Charge transfer with four strictly correlated electrons on 9 sites of a square lattice

A finite lattice model has four electrons, at most one per site. The sites are A (0,0), B (1,0), C (0,1), D (1,1), E (5,0), F (6,0), G (5,1), H (6,1), J (5,2):

  A B       E F
  C D       G H
            J

The Coulomb pair energy 100/r is rounded to w = 100, 71, 50, 45, 25, 24, 22, 20, 20, 19, 17, 16 at squared distances r² = 1, 2, 4, 5, 16, 17, 20, 25, 26, 29, 36, 37. For 0 ≤ x ≤ 0.8 the mean occupations are ρ = A 0.5, B 0.5, C 0.5, D x, E 0.3, F 0.8 − x, G 0.6, H 0.6, J 0.2. A plan is a mixture of configurations (lists of occupied sites) with these means, and V(x) is the least mean repulsion of any plan.

The pair energies are
    B   C   D  E   F   G   H   J
A 100 100  71 20  17  20  16  19
B      71 100 25  20  24  20  22
C         100 20  16  20  17  20
D             24  20  25  20  24
E                100 100  71  50
F                     71 100  45
G                        100 100
H                             71

Lower bounds. For a potential u on the sites, let c be the least of repulsion minus summed u over the 126 configurations. Averaging over a plan gives V(x) ≥ c + Σ u_i ρ_i(x), a line of slope u_D − u_F. Each u below is optimal at the stated x, and a configuration that attains c is in brackets.
1. At x = 0, u = (46, 25, 22, 0, 81, 102, 81, 103, 25) has c = 244 − 252 = −8 (ACEH) and Σuρ = 267.8 − 102x, so V ≥ 259.8 − 102x.
2. At x = 0.8, u = (52, 88, 82, 118, 17, 0, 47, 30, 16) has c = 222 − 217 = 5 (ADEH) and Σuρ = 165.5 + 118x, so V ≥ 170.5 + 118x.
3. Lines 1 and 2 cross at x ≈ 0.41, where u = (46, 25, 21, 0, 26, 9, 56, 39, 25) has c = 229 − 118 = 111 (ACEJ) and Σuρ = 123 − 9x, so V ≥ 234 − 9x.
4. Lines 1 and 3 cross at x ≈ 0.28, where u = (46, 25, 21, 0, 51, 72, 81, 102, 25) has c = 273 − 250 = 23 (ACGH) and Σuρ = 233.7 − 72x, so V ≥ 256.7 − 72x.
5. Lines 1 and 4 cross at x ≈ 0.10, where u = (46, 25, 22, 0, 52, 73, 81, 103, 25) has c = 244 − 223 = 21 (ACEH) and Σuρ = 235.9 − 73x, so V ≥ 256.9 − 73x.
6. Lines 3 and 4 cross at x ≈ 0.36, where u = (46, 25, 21, 0, 26, 47, 56, 77, 25) has c = 273 − 200 = 73 (ACGH) and Σuρ = 176.2 − 47x, so V ≥ 249.2 − 47x.

Upper bounds. At both ends, and wherever the highest line changes, a plan attains it:
x = 0: 0.4 BCFG + 0.2 AEHJ + 0.2 AFGH + 0.1 AEFH + 0.1 BCFH costs 0.4·222 + 0.2·247 + 0.2·324 + 0.1·324 + 0.1·244 = 259.8.
Lines 1 and 5, x = 2.9/29 = 0.1: 0.4 BCFG + 0.2 AEHJ + 0.2 AFGH + 0.1 ADEH + 0.1 BCFH costs 0.4·222 + 0.2·247 + 0.2·324 + 0.1·222 + 0.1·244 = 249.6.
Lines 5 and 4, x = 0.2: 0.4 BCFG + 0.2 ADEH + 0.1 AEHJ + 0.1 AFGH + 0.1 AFHJ + 0.1 BCGH costs 0.4·222 + 0.2·222 + 0.1·247 + 0.1·324 + 0.1·268 + 0.1·252 = 242.3.
Lines 4 and 6, x = 7.5/25 = 0.3: 0.4 BCFG + 0.2 ADEH + 0.1 ADGH + 0.1 AEHJ + 0.1 AFHJ + 0.1 BCGH costs 0.4·222 + 0.2·222 + 0.1·252 + 0.1·247 + 0.1·268 + 0.1·252 = 235.1.
Lines 6 and 3, x = 15.2/38 = 0.4: 0.4 BCFG + 0.2 ADEH + 0.2 ADGH + 0.1 AEHJ + 0.1 BCHJ costs 0.4·222 + 0.2·222 + 0.2·252 + 0.1·247 + 0.1·221 = 230.4.
Lines 3 and 2, x = 63.5/127 = 0.5: 0.3 BCFG + 0.2 ADEH + 0.2 ADGH + 0.1 ADEJ + 0.1 BCGH + 0.1 BCHJ costs 0.3·222 + 0.2·222 + 0.2·252 + 0.1·208 + 0.1·252 + 0.1·221 = 229.5.
x = 0.8: 0.3 BCDG + 0.2 ADEH + 0.2 ADGH + 0.1 ADEJ + 0.1 BCGH + 0.1 BCHJ costs 0.3·340 + 0.2·222 + 0.2·252 + 0.1·208 + 0.1·252 + 0.1·221 = 264.9.
Mixing neighbouring plans attains it in between, so V is exact throughout. Its greatest sag below its end-to-end chord is 33.49, and relative to that the largest gap was 36% with 2 lines, 16% with 3 and 4.5% with 4 or 5.

At a kink two potentials are optimal, so their difference stops a combination of counts n from fluctuating:
x | slope | in every optimal plan
0.1 | −102 → −73 | n(EF) = 1
0.2 | −73 → −72 | n(CEFH) = 2
0.3 | −72 → −47 | n(EFGH) = 2
0.4 | −47 → −9 | n(FH) = 1
0.5 | −9 → 118 | 127n(D) + 72n(B) + 70n(C) + 15n(A) = 142, and also n(BD) = 1
For any bias b between −9 and 118, V(x) − bx is least at x = 0.5.